Traces of powers of H for six Pauli strings on three qubits

Each site has a spin ½ with Pauli matrices X, Y, Z, and a string is a product of these. From symmetries and four moments of the spectrum, bound the lowest eigenvalue E₀ of
  (a) H = Y₃ − X₁Z₂ + Y₁Z₂ + X₁Y₂ − Y₁Z₃ + Z₂Z₃
  (b) H = −2Y₃ − 3X₁Z₂ − 3Y₁Z₂ + X₁Y₂ − 3Y₁Z₃ − 2Z₂Z₃
  (c) H = 2Y₃ + 2X₁Z₂ − 2Y₁Z₂ − 2X₁Y₂ + Y₁Z₃ + Z₂Z₃

Bounds are rounded outwards (lower ones down, upper ones up). Percentages come from the rounded numbers as printed.

(a) Let τ be the trace divided by 8, which picks out the constant term. Then τ(H) = 0 and τ(H²) = 1 + 1 + 1 + 1 + 1 + 1 = 6. The commuting pairs give
  2(Y₃)(−X₁Z₂) = −2X₁Z₂Y₃
  2(Y₃)(Y₁Z₂) = 2Y₁Z₂Y₃
  2(Y₃)(X₁Y₂) = 2X₁Y₂Y₃
  2(−X₁Z₂)(Z₂Z₃) = −2X₁Z₃
  2(Y₁Z₂)(X₁Y₂) = −2Z₁X₂
  2(Y₁Z₂)(−Y₁Z₃) = −2Z₂Z₃
  2(Y₁Z₂)(Z₂Z₃) = 2Y₁Z₃
  2(−Y₁Z₃)(Z₂Z₃) = −2Y₁Z₂
so H² = 6 − 2X₁Z₂Y₃ + 2Y₁Z₂Y₃ + 2X₁Y₂Y₃ − 2X₁Z₃ − 2Z₁X₂ − 2Z₂Z₃ + 2Y₁Z₃ − 2Y₁Z₂. Pairing equal strings, τ(H³) = −2 − 2 − 2 = −6 and τ(H⁴) = 6² + 2² + 2² + 2² + 2² + 2² + 2² + 2² + 2² = 68.

By Samuelson's inequality, a value taken by a fraction w of a list is within √(variance·(1/w − 1)) of its mean. With w = 1/8, E₀ ≥ −√(6·7) = −√42 ≥ −6.4808.

The same inequality holds for the spectrum of (H − 1/2)². For (H − a)², the mean is τ(H²) + a² and the variance is τ(H⁴) − τ(H²)² − 4aτ(H³) + 4a²τ(H²). Here the mean is 6 + 1/4 = 25/4 and the variance is 68 − 36 + 12 + 6 = 50. So (E₀ − 1/2)² ≤ 25/4 + √(50·7) = 25/4 + 5√14, and E₀ ≥ −4.4959.

The best mixed state proportional to (H − b)² has as its energy the lower root of τ(H²)x² − τ(H³)x − τ(H²)². From 6x² + 6x − 36 = 0, E₀ ≤ −3. To do better, take the state (unnormalized, with Z = 1 on ↑):
  2i|↑↑↑⟩ + 5|↑↑↓⟩ − 5i|↑↓↑⟩ − 2|↑↓↓⟩ + (2 + i)|↓↑↑⟩ + (2 − 5i)|↓↑↓⟩ + (5 + 2i)|↓↓↑⟩ + (1 − 2i)|↓↓↓⟩ on sites 1, 2 and 3, with ⟨Y₃⟩ = −44/63, ⟨X₁Y₂⟩ = −40/63, ⟨X₁Z₂⟩ = 8/21, ⟨Y₁Z₂⟩ = −58/63, ⟨Y₁Z₃⟩ = 2/3, ⟨Z₂Z₃⟩ = −5/7
This gives ⟨H⟩ = −44/63 − 8/21 − 58/63 − 40/63 − 2/3 − 5/7 = −253/63 ≤ −4.0158.

Hence −4.4959 ≤ E₀ ≤ −4.0158, a gap of 12% of the trial energy's depth below the spectrum's mean (at 0). Numerically (uncertified) E₀ ≈ −4.0273, so the lower bound has 98% of the slack.

(b) Here τ(H²) = 4 + 9 + 9 + 1 + 9 + 4 = 36. The commuting pairs give
  2(−2Y₃)(−3X₁Z₂) = 12X₁Z₂Y₃
  2(−2Y₃)(−3Y₁Z₂) = 12Y₁Z₂Y₃
  2(−2Y₃)(X₁Y₂) = −4X₁Y₂Y₃
  2(−3X₁Z₂)(−2Z₂Z₃) = 12X₁Z₃
  2(−3Y₁Z₂)(X₁Y₂) = 6Z₁X₂
  2(−3Y₁Z₂)(−3Y₁Z₃) = 18Z₂Z₃
  2(−3Y₁Z₂)(−2Z₂Z₃) = 12Y₁Z₃
  2(−3Y₁Z₃)(−2Z₂Z₃) = 12Y₁Z₂
so H² = 36 + 12X₁Z₂Y₃ + 12Y₁Z₂Y₃ − 4X₁Y₂Y₃ + 12X₁Z₃ + 6Z₁X₂ + 18Z₂Z₃ + 12Y₁Z₃ + 12Y₁Z₂. Pairing equal strings, τ(H³) = −3·12 − 3·12 − 2·18 = −108 and τ(H⁴) = 36² + 12² + 12² + 4² + 12² + 6² + 18² + 12² + 12² = 2392.

With w = 1/8, E₀ ≥ −√(36·7) = −6√7 ≥ −15.8746.

The same inequality holds for the spectrum of (H − 1)². Here the mean is 36 + 1 = 37 and the variance is 2392 − 1296 + 432 + 144 = 1672. So (E₀ − 1)² ≤ 37 + √(1672·7) = 37 + 2√2926, and E₀ ≥ −11.0493.

From 36x² + 108x − 1296 = 0, E₀ ≤ −3/2 − 3√17/2 ≤ −7.6846. To do better, take the state:
  7|↑↑↑⟩ + 2i|↑↑↓⟩ + 2|↑↓↑⟩ + 7i|↑↓↓⟩ + (3 + 6i)|↓↑↑⟩ + (−2 + i)|↓↑↓⟩ + (−1 − 2i)|↓↓↑⟩ + (6 − 3i)|↓↓↓⟩ on sites 1, 2 and 3, with ⟨Y₃⟩ = 58/103, ⟨X₁Y₂⟩ = −52/103, ⟨X₁Z₂⟩ = 46/103, ⟨Y₁Z₂⟩ = 92/103, ⟨Y₁Z₃⟩ = 76/103, ⟨Z₂Z₃⟩ = 85/103
This gives ⟨H⟩ = −2·(58/103) − 3·(46/103) − 3·(92/103) − 52/103 − 3·(76/103) − 2·(85/103) = −980/103 ≤ −9.5145.

Hence −11.0493 ≤ E₀ ≤ −9.5145, a gap of 16% of the trial energy's depth below the spectrum's mean (at 0). Numerically E₀ ≈ −9.5386, so the lower bound has 98% of the slack.

(c) Here τ(H²) = 4 + 4 + 4 + 4 + 1 + 1 = 18. The commuting pairs give
  2(2Y₃)(2X₁Z₂) = 8X₁Z₂Y₃
  2(2Y₃)(−2Y₁Z₂) = −8Y₁Z₂Y₃
  2(2Y₃)(−2X₁Y₂) = −8X₁Y₂Y₃
  2(2X₁Z₂)(Z₂Z₃) = 4X₁Z₃
  2(−2Y₁Z₂)(−2X₁Y₂) = −8Z₁X₂
  2(−2Y₁Z₂)(Y₁Z₃) = −4Z₂Z₃
  2(−2Y₁Z₂)(Z₂Z₃) = −4Y₁Z₃
  2(Y₁Z₃)(Z₂Z₃) = 2Y₁Z₂
so H² = 18 + 8X₁Z₂Y₃ − 8Y₁Z₂Y₃ − 8X₁Y₂Y₃ + 4X₁Z₃ − 8Z₁X₂ − 4Z₂Z₃ − 4Y₁Z₃ + 2Y₁Z₂. Pairing equal strings, τ(H³) = −2·2 − 4 − 4 = −12 and τ(H⁴) = 18² + 8² + 8² + 8² + 4² + 8² + 4² + 4² + 2² = 632.

With w = 1/8, E₀ ≥ −√(18·7) = −3√14 ≥ −11.2250.

The same inequality holds for the spectrum of (H − 3/2)². Here the mean is 18 + 9/4 = 81/4 and the variance is 632 − 324 + 72 + 162 = 542. So (E₀ − 3/2)² ≤ 81/4 + √(542·7) = 81/4 + √3794, and E₀ ≥ −7.5469.

From 18x² + 12x − 324 = 0, E₀ ≤ −4.5890. To do better, take the state:
  4i|↑↑↑⟩ + 7|↑↑↓⟩ − 7i|↑↓↑⟩ − 4|↑↓↓⟩ + (−4 − 2i)|↓↑↑⟩ + (−3 + 6i)|↓↑↓⟩ + (−6 − 3i)|↓↓↑⟩ + (−2 + 4i)|↓↓↓⟩ on sites 1, 2 and 3, with ⟨Y₃⟩ = −58/65, ⟨X₁Y₂⟩ = 4/5, ⟨X₁Z₂⟩ = ⟨Z₂Z₃⟩ = −29/65, ⟨Y₁Z₂⟩ = 58/65, ⟨Y₁Z₃⟩ = −2/5
This gives ⟨H⟩ = 2·(−58/65) + 2·(−29/65) − 2·(58/65) − 2·(4/5) − 2/5 − 29/65 = −449/65 ≤ −6.9076.

Hence −7.5469 ≤ E₀ ≤ −6.9076, a gap of 9.3% of the trial energy's depth below the spectrum's mean (at 0). Numerically E₀ ≈ −6.9205, so the lower bound has 98% of the slack.